Anticommutators of three-fermion operators for the Hubbard model on an open chain of ten sites

The number of electrons is free. H is the hopping below for each spin, plus U(n↑ − ½)(n↓ − ½) on each site. Enclose the lowest eigenvalue E₀ for
  (a) the hopping (−4c₁†c₂ − 4c₂†c₃ − 3c₃†c₄ − 4c₄†c₅ − 3c₅†c₆ − 4c₆†c₇ − 3c₇†c₈ − 4c₈†c₉ − 4c₉†c₁₀ + h.c.), with U = 32
  (b) the hopping (−2c₁†c₂ − c₂†c₃ − c₃†c₄ − c₄†c₅ − 2c₅†c₆ − c₆†c₇ − c₇†c₈ − c₈†c₉ − 2c₉†c₁₀ + h.c.), with U = 16
  (c) the hopping (−2c₁†c₂ − 2c₂†c₃ − 3c₃†c₄ − 4c₄†c₅ − 3c₅†c₆ − 4c₆†c₇ − 3c₇†c₈ − 2c₈†c₉ − 2c₉†c₁₀ + h.c.), with U = 16

Bounds are rounded outwards (lower ones down, upper ones up). Percentages come from the rounded numbers as printed.

(a) For the annihilator χ of one site and spin, let ζ = 2n − 1 for the opposite spin there. Let η be (U/8)ζχ plus each neighbour's annihilator times a share of that bond's hopping. Then η†η + ηη† is the number r², the sum of the squared coefficients. With A = rχ + η and B = rχ − η, A†A + BB† = 2r(r + K), where K is the site's shares of the bonds plus half its interaction. So K ≥ −r. Take
  at c₁, η = 4ζc₁ − 2c₂, r² = 16 + 4 = 20
  at c₂, η = 4ζc₂ − 2c₁ − 2c₃, r² = 16 + 4 + 4 = 24
  at c₃, η = 4ζc₃ − 2c₂ − (3/2)c₄, r² = 16 + 4 + 9/4 = 89/4
  at c₄, η = 4ζc₄ − (3/2)c₃ − 2c₅, r² = 16 + 9/4 + 4 = 89/4
  at c₅, η = 4ζc₅ − 2c₄ − (3/2)c₆, r² = 16 + 4 + 9/4 = 89/4
  at c₆, η = 4ζc₆ − (3/2)c₅ − 2c₇, r² = 16 + 9/4 + 4 = 89/4
  at c₇, η = 4ζc₇ − 2c₆ − (3/2)c₈, r² = 16 + 4 + 9/4 = 89/4
  at c₈, η = 4ζc₈ − (3/2)c₇ − 2c₉, r² = 16 + 9/4 + 4 = 89/4
  at c₉, η = 4ζc₉ − 2c₈ − 2c₁₀, r² = 16 + 4 + 4 = 24
  at c₁₀, η = 4ζc₁₀ − 2c₉, r² = 16 + 4 = 20
Each bond's two shares add up to its hopping, so H is the sum of the K over sites and spins, and E₀ ≥ −2(2√5 + 2√6 + √89/2 + √89/2 + √89/2 + √89/2 + √89/2 + √89/2 + 2√6 + 2√5) = −8√5 − 8√6 − 6√89 ≥ −94.0884.

For an upper bound, use a product of dimers, between which hopping has mean 0. A dimer with hopping t and repulsions U and U′ has the ground-state energy −√(4t² + (U + U′)²/16), and a lone electron has −U/4. Take the dimers 1–2, 4–5, 6–7 and 9–10, and one electron on each remaining site. Then E₀ ≤ −√(64 + 256) − √(64 + 256) − √(64 + 256) − √(64 + 256) − 8 − 8 = −16 − 32√5 ≤ −87.5541.

Hence −94.0884 ≤ E₀ ≤ −87.5541, a gap of 87% of the trial energy's depth below the level of separate atoms (at −80).

(b) Take
  at c₁, η = 2ζc₁ − c₂, r² = 4 + 1 = 5
  at c₂, η = 2ζc₂ − c₁ − (1/2)c₃, r² = 4 + 1 + 1/4 = 21/4
  at c₃, η = 2ζc₃ − (1/2)c₂ − (1/2)c₄, r² = 4 + 1/4 + 1/4 = 9/2
  at c₄, η = 2ζc₄ − (1/2)c₃ − (1/2)c₅, r² = 4 + 1/4 + 1/4 = 9/2
  at c₅, η = 2ζc₅ − (1/2)c₄ − c₆, r² = 4 + 1/4 + 1 = 21/4
  at c₆, η = 2ζc₆ − c₅ − (1/2)c₇, r² = 4 + 1 + 1/4 = 21/4
  at c₇, η = 2ζc₇ − (1/2)c₆ − (1/2)c₈, r² = 4 + 1/4 + 1/4 = 9/2
  at c₈, η = 2ζc₈ − (1/2)c₇ − (1/2)c₉, r² = 4 + 1/4 + 1/4 = 9/2
  at c₉, η = 2ζc₉ − (1/2)c₈ − c₁₀, r² = 4 + 1/4 + 1 = 21/4
  at c₁₀, η = 2ζc₁₀ − c₉, r² = 4 + 1 = 5
So E₀ ≥ −2(√5 + √21/2 + 3√2/2 + 3√2/2 + √21/2 + √21/2 + 3√2/2 + 3√2/2 + √21/2 + √5) = −12√2 − 4√5 − 4√21 ≥ −44.2452.

Take the dimers 1–2, 3–4, 5–6, 7–8 and 9–10. Then E₀ ≤ −√(16 + 64) − √(4 + 64) − √(16 + 64) − √(4 + 64) − √(16 + 64) = −12√5 − 4√17 ≤ −43.3252.

Hence −44.2452 ≤ E₀ ≤ −43.3252, a gap of 28% of the trial energy's depth below the level of separate atoms (at −40).

(c) Take
  at c₁, η = 2ζc₁ − c₂, r² = 4 + 1 = 5
  at c₂, η = 2ζc₂ − c₁ − c₃, r² = 4 + 1 + 1 = 6
  at c₃, η = 2ζc₃ − c₂ − (3/2)c₄, r² = 4 + 1 + 9/4 = 29/4
  at c₄, η = 2ζc₄ − (3/2)c₃ − 2c₅, r² = 4 + 9/4 + 4 = 41/4
  at c₅, η = 2ζc₅ − 2c₄ − (3/2)c₆, r² = 4 + 4 + 9/4 = 41/4
  at c₆, η = 2ζc₆ − (3/2)c₅ − 2c₇, r² = 4 + 9/4 + 4 = 41/4
  at c₇, η = 2ζc₇ − 2c₆ − (3/2)c₈, r² = 4 + 4 + 9/4 = 41/4
  at c₈, η = 2ζc₈ − (3/2)c₇ − c₉, r² = 4 + 9/4 + 1 = 29/4
  at c₉, η = 2ζc₉ − c₈ − c₁₀, r² = 4 + 1 + 1 = 6
  at c₁₀, η = 2ζc₁₀ − c₉, r² = 4 + 1 = 5
So E₀ ≥ −2(√5 + √6 + √29/2 + √41/2 + √41/2 + √41/2 + √41/2 + √29/2 + √6 + √5) = −4√5 − 4√6 − 2√29 − 4√41 ≥ −55.1251.

Take the dimers 1–2, 4–5, 6–7 and 9–10, and one electron on each remaining site. Then E₀ ≤ −√(16 + 64) − √(64 + 64) − √(64 + 64) − √(16 + 64) − 4 − 4 = −8 − 16√2 − 8√5 ≤ −48.5159.

Hence −55.1251 ≤ E₀ ≤ −48.5159, a gap of 78% of the trial energy's depth below the level of separate atoms (at −40).